Choosing N-representability conditions beyond P, Q and G: 10 electrons in 8 orbitals of [CH₂=N···H···SH]⁻ with H1 1.25 Å from N and 1.56 Å from S

The reacting complex [CH₂=N···H···SH]⁻, with H1 1.25 Å from N and 1.56 Å from S, in a straight line. Bond lengths in Å: C–H4 1.10. We keep 10 electrons in 8 localized RHF/6-31G* orbitals, and freeze the other 24. Filled in the mean field: 1 = σ(C–H4), 2 = σ(H1–S), 3 = sp(N), 4 = σ(H1–N), 5 = π(N–C). Empty: 6 = π*(N–C), 7 = σ*(N–H1–S), 8 = σ*(C–H4).

H = Σ h_pq E_pq + ½ Σ (pq|rs)(E_pq E_rs − δ_qr E_ps), where E_pq = a_p†a_q + b_p†b_q, and a and b annihilate up and down electrons. Our bounds are for this finite model, defined by these rounded integrals, with h_pq = h_qp, (pq|rs) = (qp|rs) = (rs|pq) and all others zero. Repulsion integrals under 15 were replaced by their mean field. All energies are in millihartree.
h11 = −3335, h22 = −2743, h33 = −3906, h44 = −4152, h55 = −3571, h66 = −3438, h77 = −2902, h88 = −2532, h13 = 59, h14 = −42, h18 = −318, h23 = 14, h24 = −150, h27 = 455, h28 = 30, h34 = −164, h37 = −65, h38 = −70, h47 = −405, h48 = 56, h56 = −417, h78 = 19
(11|11) = 694, (11|22) = 180, (11|33) = 252, (11|44) = 271, (11|55) = 372, (11|66) = 392, (11|77) = 226, (11|88) = 634, (22|22) = 553, (22|33) = 226, (22|44) = 324, (22|55) = 209, (22|66) = 213, (22|77) = 439, (22|88) = 181, (33|33) = 736, (33|44) = 526, (33|55) = 447, (33|66) = 500, (33|77) = 406, (33|88) = 281, (44|44) = 704, (44|55) = 432, (44|66) = 471, (44|77) = 569, (44|88) = 289, (55|55) = 490, (55|66) = 503, (55|77) = 333, (55|88) = 386, (66|66) = 548, (66|77) = 359, (66|88) = 408, (77|77) = 609, (77|88) = 236, (88|88) = 630
(15|15) = 17, (16|16) = 24, (18|18) = 153, (24|24) = 17, (27|27) = 78, (34|34) = 39, (35|35) = 30, (36|36) = 48, (37|37) = 20, (38|38) = 16, (45|45) = 21, (46|46) = 28, (47|47) = 136, (56|56) = 150, (68|68) = 19
(11|27) = −27, (11|28) = −15, (11|34) = −18, (11|38) = −38, (11|47) = 25, (11|48) = 25, (11|56) = −103, (22|23) = −15, (22|24) = 29, (22|27) = 28, (22|47) = −77, (22|56) = 31, (33|18) = 42, (33|24) = −19, (33|27) = −70, (33|34) = 20, (33|38) = 71, (33|47) = 132, (33|48) = −29, (33|56) = 154, (33|78) = −21, (44|18) = 38, (44|27) = −111, (44|34) = 40, (44|37) = 33, (44|38) = 29, (44|47) = 81, (44|48) = −50, (44|56) = 134, (44|78) = −23, (55|18) = 78, (55|27) = −54, (55|47) = 86, (55|56) = 22, (66|18) = 88, (66|24) = −16, (66|27) = −60, (66|38) = 20, (66|47) = 106, (66|56) = 39, (66|78) = −18, (77|18) = 22, (77|24) = 40, (77|27) = −96, (77|34) = 29, (77|37) = 27, (77|38) = 21, (77|47) = −41, (77|48) = −36, (77|56) = 95, (88|27) = −29, (88|28) = −15, (88|34) = −18, (88|38) = −32, (88|47) = 35, (88|48) = 25, (88|56) = −92
(13|18) = −16, (15|16) = −20, (15|68) = −15, (16|68) = 18, (18|56) = −34, (24|27) = −20, (24|47) = −41, (27|56) = −22, (34|37) = 26, (34|56) = 20, (35|36) = 35, (36|46) = 20, (38|47) = 15, (38|56) = 31, (45|46) = 23, (46|67) = 16, (47|56) = 48, (47|78) = −15, (48|56) = −25

How cheaply can we bound the energy E of the lowest singlet to within 1? The variational 2-RDM (two-electron reduced density matrix) lower bound, or bootstrap, is a semidefinite program. Its unknowns are the one- and two-body moments (expectation values), and it minimizes ⟨H⟩ under conditions that the true state meets. The moments that it finds, the minimizer, need not be those of any state. They can be taken real, and averaged over spin rotations and the changes of orbitals' signs that leave H unchanged. We start with the sum rules ⟨N⟩ = 10, ⟨E_pq N⟩ = 10⟨E_pq⟩ and ⟨S²⟩ = 0, and with ⟨O†O⟩ ≥ 0 for every O that removes two electrons (the P condition), adds two (Q) or moves one (G). At each step we try further conditions, going on to larger ones, up to a limit, if none gains much. We shortlist them by their results, and from that list keep the cheapest that meets the target, or else the cheapest that gains at least two thirds as much as the best.

For orbital 1, say, α1 = a1†a1, β1 = b1†b1, α1′ = 1 − α1, n1 = E11, m1 = 2 − n1, S1 is its spin, and z1, s1 and d1 project on zero, single and double occupation. A configuration lists the number of electrons in each orbital. The upper bound comes from a truncated configuration-interaction (CI) trial state, here multireference CISD (up to two electrons moved from 22222000, 22220200 or 02222002), at −19598.37. Its main configurations, with their weights rounded down, are 22222000 94.4%, 22220200 3.0%, 02222002 0.66%, 22202020 0.53%, 22211110 0.24%, 20222020 0.16%. We build several such states with the help of full CI, which is affordable here, and pick one with a small error. Full CI also guides the search, by showing how much is left to gain. Numbers are computed in floating point unless they are called proved. Proved bounds are rounded outwards. Unproved energies and gains can be off by 1 in their last digit, as we round them so that they add up. Working uses the printed numbers, an expectation value given without working uses the unrounded moments, and a 0 may be a small number rounded.

Step 1. P, Q and G give −19606.45, which leaves a gap of 8.08. We show a few of the moments, rounded, in units of 10⁻⁴. We mostly pick ones that differ a lot from the trial state's, or that a test below depends on.
moment | meaning | trial state | minimizer
m1n6 | holes in σ(C–H4) times electrons in π*(N–C) | 28 | 298
m3n7 | holes in sp(N) times electrons in σ*(N–H1–S) | 6 | 85
m4n7 | holes in σ(H1–N) times electrons in σ*(N–H1–S) | 261 | 357
n6n7 | electrons in π*(N–C) times electrons in σ*(N–H1–S) | 49 | 353
E74² | a pair from σ(H1–N) to σ*(N–H1–S) | −1493 | −1676
E85² | a pair from π(N–C) to σ*(C–H4) | 37 | 295
E84E65 | electrons from σ(H1–N) to σ*(C–H4) and from π(N–C) to π*(N–C) | 606 | 1352
Against the trial state, the minimizer changes the terms of H that move no electrons by +11.9. Among the others, it saves most on moving two electrons from σ(H1–N) and π(N–C) to π*(N–C) and σ*(C–H4) (−3.7), then a pair from σ(H1–N) to σ*(N–H1–S) (−2.5), then a pair from σ(C–H4) to σ*(C–H4) (−1.9).
With K = n6 + n7 + n8 electrons excited, ⟨K(K − 1)⟩/⟨K⟩ would be 1 for double excitations alone. It is 1.05 in the trial state and 2.13 in the minimizer, whose excitations come in larger bunches.

Erdahl's T1 condition is ⟨O†O + OO†⟩ ≥ 0 for any sum O of products of three annihilators. The three-body terms cancel. T2 is like T1, but for products of a creator followed by two annihilators. The negative eigenvalues of the whole T1 matrix, over spin orbitals, add up to −1853 in those units, with most weight on products of the orbitals 168 (14%), 158 (7%), 457 (7%) and 458 (5%). Those of T2 add up to −11524, led by 6†57 (3%), 6†58 (2%), 5†18 (2%) and 5†16 (2%).

To find the numbered tests, we scan thousands of simple inequalities at the minimizer, and pick a few that it breaks, favouring short ones with a large estimated gain.

(1) This tests the amplitude for moving a pair from π(N–C) to π*(N–C) with the T1 operators u = a1a6b6, v = a1a8b8 and w = a1a5b5, writing (u,v) for ⟨u†v + vu†⟩.
(u,u) = ⟨α1α6β6 + α1′α6′β6′⟩ = ⟨½ m1 + d6 − ½ m1n6⟩ = ½(191) + 357 − ½(298) = 303.5
(v,v) = ⟨α1α8β8 + α1′α8′β8′⟩ = ⟨½ m1 + d8 − ½ m1n8⟩ = ½(191) + 88 − ½(366) = 0.5
(w,w) = ⟨α1α5β5 + α1′α5′β5′⟩ = ⟨1 − ½ m1 − m5 + z5 + ½ m1m5⟩ = 10000 − ½(191) − 744 + 319 + ½(188) = 9573.5
(u,v) = ⟨a8†b8†b6a6⟩ = ⟨½ E86²⟩ = ½(11) = 5.5
(u,w) = ⟨a6†b6†b5a5⟩ = ⟨½ E65²⟩ = ½(−3444) = −1722
(v,w) = ⟨a8†b8†b5a5⟩ = ⟨½ E85²⟩ = ½(295) = 147.5
For O = 5u − 5v + w, (O,O) = 25(303.5) + 25(0.5) + 9573.5 − 50(5.5) + 10(−1722) − 10(147.5) = −1796.5, which is impossible. The trial state gives 1600.

(2) An odd number of electrons in σ(H1–S), sp(N), σ(H1–N) and σ*(N–H1–S) leaves a net spin. With Y = m2 + m3 + m4 − n7 − 1 and T = S2 + S3 + S4 + S7, Y + 2Tz is odd, so its square is at least 1, and averaging over rotations gives 3Y² + 4T² ≥ 3.
⟨Y²⟩ = ⟨1 − m2 − m3 − m4 + 3 n7 + 2 z2 + 2 z3 + 2 z4 + 2 d7 + 2 m2m3 + 2 m2m4 − 2 m2n7 + 2 m3m4 − 2 m3n7 − 2 m4n7⟩ = 10000 − 71 − 95 − 214 + 3(241) + 2(27) + 2(27) + 2(83) + 2(103) + 2(10) + 2(39) − 2(126) + 2(36) − 2(85) − 2(357) = 9857
⟨T²⟩ = ⟨¾ s2 + ¾ s3 + ¾ s4 + ¾ s7 + 2 S2·S3 + 2 S2·S4 + 2 S2·S7 + 2 S3·S4 + 2 S3·S7 + 2 S4·S7⟩ = ¾(17) + ¾(42) + ¾(48) + ¾(36) + 2(−4) + 2(2) + 2(−7) + 2(−7) + 2(4) + 2(−23) ≈ 37
⟨3Y² + 4T² − 3⟩ = 3(9857) + 4(37) − 30000 = −281, which is impossible. The trial state gives 4.5.

T2′ extends T2 by letting each of its two squares add its own single annihilators, on any of the same orbitals, to O. Braces limit O to some orbitals. Three sets in braces give the orbitals for each of O's three factors. Doublet or quartet limits O to that spin. We can ask that a few orbitals have a positive reduced density matrix, with only the electron numbers and spins that the other orbitals can complete. Its higher moments are new unknowns, shared with any other condition on those orbitals.
A condition's cost is its number of Lagrange multipliers: one for an equation or inequality, and r(r + 1)/2 for each spin block with r rows, which makes 6304 for P, Q and G. Its least eigenvalue is that of its matrix at the current minimizer, in the moments' units, with a row for each distinct product of operators. Its gain is the rise in the bound when we add it and solve again. A density matrix has a row for each allowed state. Higher moments are chosen to make the least eigenvalue as large as possible, even where kept conditions share them.
To search for good orbitals for a type of condition, we estimate the gains of many choices, solve with up to three of the most promising, and list the best. Other candidates may just take the orbitals of a numbered test. In all we solve with 13 conditions, and list 9.
condition | cost | least eigenvalue | gain
(2) alone | 1 | – | 0.27
T1 on {1,5,6,8} | 220 | −39 | 0.84
quartet T2 on {3,4,7,8} | 300 | −22 | 1.18
T2 on {1,3,8} | 423 | −23 | 0.56
quartet T1 on {1,3,4,5,6,7,8} | 630 | −43 | 1.47
density matrix of {2,3,4,7} | 902 | −0.58 | 1.41
density matrix of {1,5,6,8} | 902 | −1.5 | 1.99
density matrix of {1,3,4,8} | 902 | −1.8 | 2.05
T2′ on {1,3,4,6,8}†{1}{5,6,8} | 1023 | −50 | 1.05
We keep quartet T1 on {1,3,4,5,6,7,8}, and the gap falls to 6.61.

Step 2.
moment | meaning | trial state | minimizer
m1m4 | holes in σ(C–H4) times holes in σ(H1–N) | 3 | 177
m1n8 | holes in σ(C–H4) times electrons in σ*(C–H4) | 295 | 350
m4n6 | holes in σ(H1–N) times electrons in π*(N–C) | 60 | 264
n6n7 | electrons in π*(N–C) times electrons in σ*(N–H1–S) | 49 | 293
E84E65 | electrons from σ(H1–N) to σ*(C–H4) and from π(N–C) to π*(N–C) | 606 | 1101
⟨K(K − 1)⟩/⟨K⟩ is 1.92, against 1.05 in the trial state.

The negative eigenvalues of T1 add up to −1015, led by 168 (7%), 466 (6%), 158 (6%) and 467 (6%). Those of T2 add up to −8717, led by 4†18 (2%), 5†18 (2%), 6†18 (2%) and 5†46 (2%).

(3) This tests the amplitude for moving two electrons from σ(H1–N) and π(N–C) to π*(N–C) and σ*(C–H4) with the T2 operators u = E48a1, v = E41a8 and w = E65a1.
(u,u) = ⟨m1 − ½ m1m4 − ½ m1n8 + ½ m4n8 − 2 S4·S8⟩ = 20
(v,v) = ⟨m1 − ½ m1m4 − ½ m1n8 + ½ m4n8 − 2 S1·S4⟩ = −9, which is already impossible
(w,w) = ⟨2 − m1 − m5 − n6 + ½ m1m5 + ½ m1n6 + ½ m5n6 − 2 S5·S6⟩ = 19217
(u,v) = ⟨−½ m1 + ¼ m1m4 + ¼ m1n8 − ¼ m4n8 + S1·S4 − S1·S8 + S4·S8⟩ = −1
(u,w) = ⟨E84E65⟩ = 1101
(v,w) = ⟨−½ E84E65⟩ = −551
For O = 16u − 6v − w, (O,O) = 256(20) + 36(−9) + 19217 − 192(−1) − 32(1101) + 12(−551) = −17639, which is impossible. The trial state gives 6485. Mixing in 17639/24124 ≈ 73% of the trial state would repair it, so alone it can close at most that much of the gap.

(4) This tests the amplitude for moving a pair from π(N–C) to π*(N–C) with the T1 operators u = a1a8b8, v = a1a6b6 and w = a1a5b5.
(u,u) = ⟨α1α8β8 + α1′α8′β8′⟩ = ⟨½ m1 + d8 − ½ m1n8⟩ = ½(181) + 85 − ½(350) = 0.5
(v,v) = ⟨α1α6β6 + α1′α6′β6′⟩ = ⟨½ m1 + d6 − ½ m1n6⟩ = ½(181) + 354 − ½(161) = 364
(w,w) = ⟨α1α5β5 + α1′α5′β5′⟩ = ⟨1 − ½ m1 − m5 + z5 + ½ m1m5⟩ = 10000 − ½(181) − 734 + 318 + ½(96) = 9541.5
(u,v) = ⟨a8†b8†b6a6⟩ = ⟨½ E86²⟩ = ½(1) = 0.5
(u,w) = ⟨a8†b8†b5a5⟩ = ⟨½ E85²⟩ = ½(340) = 170
(v,w) = ⟨a6†b6†b5a5⟩ = ⟨½ E65²⟩ = ½(−3445) = −1722.5
For O = 12u − 5v − w, (O,O) = 144(0.5) + 25(364) + 9541.5 − 120(0.5) − 24(170) + 10(−1722.5) = −2651.5, which is impossible. The trial state gives 1062.

(5) An odd number of electrons in sp(N), σ(H1–N), π(N–C) and π*(N–C) leaves a net spin. With Y = m3 + m4 + m5 − n6 − 1 and T = S3 + S4 + S5 + S6, Y + 2Tz is odd, so 3Y² + 4T² ≥ 3.
⟨Y²⟩ = ⟨1 − m3 − m4 − m5 + 3 n6 + 2 z3 + 2 z4 + 2 z5 + 2 d6 + 2 m3m4 + 2 m3m5 − 2 m3n6 + 2 m4m5 − 2 m4n6 − 2 m5n6⟩ = 10000 − 89 − 201 − 734 + 3(821) + 2(24) + 2(81) + 2(318) + 2(354) + 2(43) + 2(34) − 2(145) + 2(149) − 2(264) − 2(1377) = 9873
⟨T²⟩ = ⟨¾ s3 + ¾ s4 + ¾ s5 + ¾ s6 + 2 S3·S4 + 2 S3·S5 + 2 S3·S6 + 2 S4·S5 + 2 S4·S6 + 2 S5·S6⟩ = ¾(40) + ¾(39) + ¾(97) + ¾(113) + 2(−3) + 2(−7) + 2(−6) + 2(−6) + 2(6) + 2(−68) ≈ 49
⟨3Y² + 4T² − 3⟩ = 3(9873) + 4(49) − 30000 = −185, which is impossible. The trial state gives 48. So alone it can close at most 185/233 ≈ 79% of the gap.

We solve with 16 conditions, and list 11.
condition | cost | least eigenvalue | gain
(3) alone | 1 | – | 0.16
(5) alone | 1 | – | 0.04
(4) with any coefficients | 6 | −16 | 0.18
(3) with any coefficients | 6 | −66 | 0.19
T2 on {1,8} | 39 | −1.4 | 0.01
T1 on {1}{5,6,8}{5,6,8} | 51 | −16 | 0.21
quartet T1 on {1,2,3,4,7,8} | 210 | −4.7 | 0.08
quartet T2 on {3,4,7,8} | 300 | −19 | 0.80
density matrix of {1,3,4,8} | 902 | −1.2 | 1.15
density matrix of {3,4,6,7} | 902 | −0.85 | 1.30
T2′ on {1,4,7,8}†{1,8}{1,3,8} | 981 | −20 | 0.38
We keep the density matrix of {3,4,6,7}, and the gap falls to 5.31.

Step 3. The unit is now 10⁻⁵.
moment | meaning | trial state | minimizer
z1 | σ(C–H4) empty | 719 | 881
m1m4 | holes in σ(C–H4) times holes in σ(H1–N) | 26 | 1629
n7n8 | electrons in σ*(N–H1–S) times electrons in σ*(C–H4) | 47 | 1919
S1·S8 | spin correlation of σ(C–H4) and σ*(C–H4) | −81 | −59
E84E65 | electrons from σ(H1–N) to σ*(C–H4) and from π(N–C) to π*(N–C) | 6060 | 10615
⟨K(K − 1)⟩/⟨K⟩ is 1.77, against 1.05 in the trial state.

The negative eigenvalues of T1 add up to −9174, led by 168 (6%), 467 (6%), 158 (6%) and 247 (5%). Those of T2 add up to −71272, led by 6†18 (3%), 5†18 (3%), 1†18 (2%) and 4†18 (2%).

(6) The spin of σ*(C–H4) can couple to σ(C–H4) only while that holds one electron, and S1·S8 is −¾ in a singlet and ¼ in a triplet. So S1·S8 ≥ −¾ s1.
⟨¾ s1 + S1·S8⟩ = ¾(43) + (−59) = −26.75, which is impossible. The trial state gives 11.5. So alone it can close at most 26.75/38.25 ≈ 70% of the gap.

We solve with 12 conditions, and list 8.
condition | cost | least eigenvalue | gain
(6) alone | 1 | – | 0.02
T2′ on {1,5,6}†{1}{1,6,8} | 297 | −108 | 0.28
quartet T2 on {1,5,6,8} | 300 | −186 | 0.48
density matrices of all pairs | 420 | −17 | 0.07
T2 on {1,6,8} | 423 | −107 | 0.11
quartet T1 on {2,3,4,5,6,7,8} | 630 | −72 | 0.13
density matrix of {1,5,6,8} | 902 | −9.4 | 1.16
density matrix of {1,3,4,8} | 902 | −11 | 0.99
We keep the density matrix of {1,5,6,8}, and the gap falls to 4.15.

Step 4. The unit is now 10⁻⁴.
moment | meaning | trial state | minimizer
m1n7 | holes in σ(C–H4) times electrons in σ*(N–H1–S) | 3 | 170
m4n7 | holes in σ(H1–N) times electrons in σ*(N–H1–S) | 261 | 325
n7n8 | electrons in σ*(N–H1–S) times electrons in σ*(C–H4) | 5 | 205
E74² | a pair from σ(H1–N) to σ*(N–H1–S) | −1493 | −1586
E84E65 | electrons from σ(H1–N) to σ*(C–H4) and from π(N–C) to π*(N–C) | 606 | 992
Against the trial state, the minimizer changes the terms of H that move no electrons by +7.4. Among the others, it saves most on moving two electrons from σ(H1–N) and π(N–C) to π*(N–C) and σ*(C–H4) (−1.9), then a pair from σ(H1–N) to σ*(N–H1–S) (−1.3), then two electrons from σ(H1–N) and π(N–C) to π*(N–C) and σ*(N–H1–S) (−1.2).
⟨K(K − 1)⟩/⟨K⟩ is 1.59, against 1.05 in the trial state.

The negative eigenvalues of T1 add up to −648, led by 467 (9%), 457 (6%), 247 (6%) and 468 (5%). Those of T2 add up to −5117, led by 6†47 (2%), 7†47 (2%), 4†46 (2%) and 4†18 (2%).

(7) An odd number of electrons in σ(C–H4), σ(H1–S), σ(H1–N) and σ*(N–H1–S) leaves a net spin. With Y = m1 + m2 + m4 − n7 − 1 and T = S1 + S2 + S4 + S7, Y + 2Tz is odd, so 3Y² + 4T² ≥ 3.
⟨Y²⟩ = ⟨1 − m1 − m2 − m4 + 3 n7 + 2 z1 + 2 z2 + 2 z4 + 2 d7 + 2 m1m2 + 2 m1m4 − 2 m1n7 + 2 m2m4 − 2 m2n7 − 2 m4n7⟩ = 10000 − 172 − 69 − 196 + 3(228) + 2(79) + 2(24) + 2(73) + 2(93) + 2(8) + 2(156) − 2(170) + 2(31) − 2(124) − 2(325) = 9937
⟨T²⟩ = ⟨¾ s1 + ¾ s2 + ¾ s4 + ¾ s7 + 2 S1·S2 + 2 S1·S4 + 2 S1·S7 + 2 S2·S4 + 2 S2·S7 + 2 S4·S7⟩ = ¾(15) + ¾(20) + ¾(49) + ¾(42) + 2(−2) + 2(−1) + 2(2) + 2(3) + 2(−8) + 2(−24) = 34.5
⟨3Y² + 4T² − 3⟩ = 3(9937) + 4(34.5) − 30000 = −51, which is impossible. The trial state gives 30. So alone it can close at most 51/81 ≈ 63% of the gap.

We solve with 12 conditions, and list 7.
condition | cost | least eigenvalue | gain
(7) alone | 1 | – | 0.02
quartet T1 on {2,3,4,6,7,8} | 210 | −5.1 | 0.10
quartet T2 on {3,4,7,8} | 300 | −17 | 0.30
T2 on {4,7,8} | 423 | −15 | 0.09
T2′ on {2,4,7,8}†{4,7}{2,4,7} | 898 | −12 | 0.25
density matrix of {1,2,4,7} | 902 | −0.66 | 0.49
density matrix of {2,4,7,8} | 902 | −0.93 | 1.24
We keep the density matrix of {2,4,7,8}, and the gap falls to 2.91.

Step 5.
moment | meaning | trial state | minimizer
m4n6 | holes in σ(H1–N) times electrons in π*(N–C) | 60 | 146
m5n7 | holes in π(N–C) times electrons in σ*(N–H1–S) | 49 | 150
n6n7 | electrons in π*(N–C) times electrons in σ*(N–H1–S) | 49 | 181
E74² | a pair from σ(H1–N) to σ*(N–H1–S) | −1493 | −1554
E74E65 | electrons from σ(H1–N) to σ*(N–H1–S) and from π(N–C) to π*(N–C) | −991 | −1119
⟨K(K − 1)⟩/⟨K⟩ is 1.38, against 1.05 in the trial state.

The negative eigenvalues of T1 add up to −334, led by 566 (8%), 467 (8%), 457 (7%) and 567 (5%). Those of T2 add up to −2743, led by 6†47 (3%), 5†47 (3%), 6†56 (3%) and 5†56 (3%).

We solve with 29 conditions, and list 12. From a long list like this one we also drop some at random, but never the best of all.
condition | cost | least eigenvalue | gain
density matrix of {5,6,7} | 105 | −0.18 | 0.16
quartet T1 on {1,2,3,4,7,8} | 210 | −0.60 | 0.01
T1 on {2,4,5,6,7} | 875 | −21 | 0.12
density matrix of {1,2,4,7} | 902 | −0.08 | 0.03
quartet T1 | 1596 | −0.71 | 0.01
T1 on {5,6}{1,4,5,7}{1,3,4,6,7,8} | 2229 | −24 | 0.15
T1 on {2,3,4,5,6,7} | 2695 | −27 | 0.25
T2′ on {4,5,6,7} | 2928 | −39 | 0.18
quartet T2 on {3,4,5,6,7,8} | 4095 | −31 | 0.44
quartet T2 on {1,2,3,4,6,7,8}†{2,4,5,6,7,8}{3,4,5,6,7,8} | 10878 | −30 | 0.64
quartet T2 on {1,3,4,5,6,7,8} | 10878 | −32 | 0.82
all of T1 | 15792 | −32 | 0.71
The last addition has cut the gain of the density matrix of {1,2,4,7} from 0.49 to 0.03. We keep quartet T2 on {1,3,4,5,6,7,8}, and the gap falls to 2.09.

Step 6.
moment | meaning | trial state | minimizer
m4n6 | holes in σ(H1–N) times electrons in π*(N–C) | 60 | 120
m5n7 | holes in π(N–C) times electrons in σ*(N–H1–S) | 49 | 128
n6n7 | electrons in π*(N–C) times electrons in σ*(N–H1–S) | 49 | 140
E65² | a pair from π(N–C) to π*(N–C) | −3462 | −3506
E74E65 | electrons from σ(H1–N) to σ*(N–H1–S) and from π(N–C) to π*(N–C) | −991 | −1073
⟨K(K − 1)⟩/⟨K⟩ is 1.27, against 1.05 in the trial state.

The negative eigenvalues of T1 add up to −60, led by 168 (12%), 477 (8%), 277 (8%) and 188 (8%). Those of T2 add up to −669, led by 5†56 (6%), 6†56 (5%), 5†26 (4%) and 5†46 (3%).

We solve with 7 conditions, and list 6.
condition | cost | least eigenvalue | gain
density matrix of {2,3,4,7} | 902 | −0.08 | 0.18
quartet T2 on {2,3,4,5,6,7,8} | 10878 | −4.6 | 0.09
T2′ on {2,3,4,5,6,7,8}†{4,5}{1,2,3,5,6} | 13191 | −6.8 | 0.31
all of T1 | 15792 | −8.3 | 0.19
T2′ on {3,4,5,6,7,8} | 30201 | −15 | 0.29
T2 on {1,2,3,4,5,6,7,8}†{2,5,6,7}{2,3,4,5,6,7} | 39224 | −14 | 0.12
We keep T2′ on {2,3,4,5,6,7,8}†{4,5}{1,2,3,5,6}, and the gap falls to 1.78.

Step 7.
moment | meaning | trial state | minimizer
m1n7 | holes in σ(C–H4) times electrons in σ*(N–H1–S) | 3 | 35
n6n7 | electrons in π*(N–C) times electrons in σ*(N–H1–S) | 49 | 101
n7n8 | electrons in σ*(N–H1–S) times electrons in σ*(C–H4) | 5 | 40
E65 | an electron from π(N–C) to π*(N–C) | 191 | 203
E74² | a pair from σ(H1–N) to σ*(N–H1–S) | −1493 | −1538
Against the trial state, the minimizer changes the terms of H that move no electrons by +4.37. Among the others, it saves most on moving a pair from σ(H1–N) to σ*(N–H1–S) (−0.61), then an electron from π(N–C) to π*(N–C) (−0.58), then two electrons from σ(H1–N) and π(N–C) to π*(N–C) and σ*(N–H1–S) (−0.56).
⟨K(K − 1)⟩/⟨K⟩ is 1.21, against 1.05 in the trial state.

The negative eigenvalues of T1 add up to −40, led by 566 (15%), 277 (14%), 477 (11%) and 188 (11%). Those of T2 add up to −433, led by 5†56 (5%), 2†36 (5%), 6†56 (3%) and 4†27 (3%).

We solve with 5 conditions, and list 4.
condition | cost | least eigenvalue | gain
density matrix of {2,3,4,7} | 902 | −0.09 | 0.18
quartet T1 | 1596 | −0.41 | 0.00
quartet T2 | 25200 | −3.9 | 0.10
T2′ on {3,4,5,6,7,8} | 30201 | −5.5 | 0.20
We keep the density matrix of {2,3,4,7}, and the gap falls to 1.60.

Step 8.
moment | meaning | trial state | minimizer
m1n7 | holes in σ(C–H4) times electrons in σ*(N–H1–S) | 3 | 35
n6n7 | electrons in π*(N–C) times electrons in σ*(N–H1–S) | 49 | 90
n7n8 | electrons in σ*(N–H1–S) times electrons in σ*(C–H4) | 5 | 39
E74² | a pair from σ(H1–N) to σ*(N–H1–S) | −1493 | −1537
E74E65 | electrons from σ(H1–N) to σ*(N–H1–S) and from π(N–C) to π*(N–C) | −991 | −1054

The negative eigenvalues of T2 add up to −245, led by 5†56 (8%), 6†56 (5%), 2†36 (3%) and 4†18 (3%).

We solve with 5 conditions, and list 4.
condition | cost | least eigenvalue | gain
density matrix of {2,4,5,6} | 902 | −0.02 | 0.03
quartet T2 | 25200 | −1.7 | 0.08
T2′ on {3,4,5,6,7,8} | 30201 | −3.9 | 0.14
T2′ on {2,3,4,5,6,7}†{2,6,7,8}{3,4,5,6,7,8} | 36762 | −4.6 | 0.18
We keep T2′ on {3,4,5,6,7,8}, and the gap falls to 1.46.

We stop here, at our limit of eight steps.

These eight additions cost 58508, and fall short of the target. Leaving out each addition in turn would lose 0.06, 0.02, 0.08, 0.13, 0.28, 0.23, 0.12 and 0.14. For comparison, P, Q and G would leave 3.82 with all of T1 at a cost of 15792, or 0.57 with all of T2′ at a cost of 164856.

For the conditions that we kept, the Lagrange multipliers write H as a constant plus terms with nonnegative expectation values (a sum-of-squares certificate, too long to print). Rounding them and the trial state, checking in exact arithmetic and rounding the result outwards proves −19599.84 ≤ E ≤ −19598.37.
Evaluating the certificate in the trial state shows where the remaining gap is, rounded so as to add up: 0.06 in P, 0.06 in Q, 0.44 in G, 0.04 in quartet T1 on {1,3,4,5,6,7,8}, 0.01 in the density matrix of {3,4,6,7}, 0.05 in the density matrix of {1,5,6,8}, 0.12 in the density matrix of {2,4,7,8}, 0.16 in quartet T2 on {1,3,4,5,6,7,8}, 0.19 in T2′ on {2,3,4,5,6,7,8}†{4,5}{1,2,3,5,6}, 0.07 in the density matrix of {2,3,4,7} and 0.26 in T2′ on {3,4,5,6,7,8}. Full CI gives −19598.76, so 0.39 of the gap is the trial state's own error.